Relaxation of a shock in a biased exclusion process with up to 2 particles a site

A particle hops from a site with a to a neighbour with b at rate u(a)v(b) times 25/26 to the right and 1/26 to the left, where u(1…2) = 1, 2 and v(0…1) = 3, 4. Detailed balance makes minus the generator similar to a symmetric H = Σhᵢ on the infinite chain. Bound Δ, the infimum of its positive spectrum over finite changes to the empty chain, the full chain and the kink that is empty on the left and full on the right.

All bounds are rounded outwards (lower ones down, upper ones up). The percentage width comes from the printed bounds, as does the percentage after “more than”, which is rounded up.

By occupations, minus the generator has these nonzero blocks on one bond:
01 10: [[3,−3], [−75,75]]/26, eigenvalues 0, 3
02 11 20: [[3,−3,0], [−50,52,−2], [0,−75,75]]/13, characteristic polynomial x(169x² − 1690x + 3981), eigenvalues 0, (65 − 2√61)/13, (65 + 2√61)/13
12 21: [[4,−4], [−100,100]]/13, eigenvalues 0, 8
The largest eigenvalue of any block is at most 8. The slowest blocks on two bonds are
001 010 100: [[3,−3,0], [−75,78,−3], [0,−75,75]]/26, eigenvalues 0, 63/26, 93/26
002 011 020 101 110 200: [[6,−6,0,0,0,0], [−100,107,−4,−3,0,0], [0,−150,156,0,−6,0], [0,−75,0,78,−3,0], [0,0,−100,−75,179,−4], [0,0,0,0,−150,150]]/26, eigenvalues 0, 2.66, 4.14, 5.11, 6.17, …
012 021 102 111 120 201 210: [[11,−8,−3,0,0,0,0], [−200,206,0,−6,0,0,0], [−75,0,81,−6,0,0,0], [0,−100,−100,208,−4,−4,0], [0,0,0,−150,158,0,−8], [0,0,0,−150,0,153,−3], [0,0,0,0,−200,−75,275]]/26, eigenvalues 0, 3.03, 5.01, 5.89, 7.58, …
022 112 121 202 211 220: [[3,−3,0,0,0,0], [−50,56,−4,−2,0,0], [0,−100,104,0,−4,0], [0,−75,0,78,−3,0], [0,0,−100,−50,152,−2], [0,0,0,0,−75,75]]/13, eigenvalues 0, 3.56, 5.60, 6.24, 8.06, …
122 212 221: [[4,−4,0], [−100,104,−4], [0,−100,100]]/13, eigenvalues 0, 84/13, 124/13

Upper bounds. A lone particle or hole has the band w(1 − (5/13)cos k), with w = 3 or 8, so Δ ≤ 24/13. A kink's sector has exactly one zero mode, so by min–max the second level of any truncation is at least Δ. The configurations …00122…, …001022…, …002122…, …0010022…, …0011122…, …0022122… give [[11,−3,−8,0,0,0], [−75,84,0,−3,−6,0], [−200,0,214,0,−6,−8], [0,−75,0,84,0,0], [0,−100,−100,0,219,0], [0,0,−200,0,0,214]]/26, whose lowest level is about 0.00266 and whose second is at most 2.65. A droplet, a few particles in the empty chain or holes in the full one, has no zero mode, so its first level counts. It is taken up to translation, at k = 0. Keeping more and more configurations:
sector of | configurations kept | Δ ≤ | seconds, including any abandoned larger truncations
…0022… | 5, 19, 147 | 3.08, 2.22, 1.941 | 0.7
…00122… | 6, 22, 164 | 2.65, 2.14, 1.930 | 0.8
…00200… | 3, 5, 9, 15, 31 | 4.24, 3.98, 3.81, 3.74, 3.71 | 0.04
…002100… | 8, 19, 53, 134, 526 | 5.23, 5.21, 5.21, 5.21, 5.21 | 1
…22022… | 3, 5, 9, 15, 31 | 5.39, 5.38, 5.38, 5.38, 5.38 | 0.04
…220122… | 8, 19, 53, 134, 526 | 5.66, 5.65, 5.65, 5.65, 5.65 | 1

Lower bounds. Let εₘ be the least nonzero level of m consecutive terms with open ends. Terms more than 1 apart commute, so their products are ≥ 0, and ‖h‖ ≤ 8. Squaring the block and adding its translates, as Knabe did, then gives Δ ≥ (mεₘ − 8)/(m − 1). Gosset and Mozgunov's weights j(m + 1 − j) on the terms give (28/27)(ε₆ − 6/7) at m = 6. More flexibly, a semidefinite program makes Σᵢⱼhᵢhⱼ/(m − |i − j|) − γΣhᵢ/m + Y⊗1 − 1⊗Y ≥ 0 on the block, where Y acts on the excited states of m − 1 terms, within each class of strings that they connect. Over all translates Y cancels and only distant products are missing, so H² ≥ γH and Δ ≥ γ.
m | largest matrix | εₘ ≥ | particles in it | Knabe | Gosset–Mozgunov | unknowns in Y | γ | seconds
2 | 7 | 63/26 | 1 | none | none | 5 | 1.84615 | 0.02
3 | 19 | 2.184 | 1 | none | none | – | not run | <0.01
4 | 51 | 2.066 | 1 | 0.088 | 0.554 | – | not run | <0.01
5 | 141 | 2.000 | 1 | 1/2 | 15/16 | – | not run | 0.04
6 | 393 | 1.960 | 1 | 0.752 | 1.14 | – | not run | 0.4

At m = 2, setting Y = 0 costs under 0.1% of γ.

So 1.84615 ≤ Δ ≤ 24/13, a width of under 0.001% of the upper bound. No kink or droplet has a positive level more than 0.00021% below the lower of the lone particle's and hole's bands.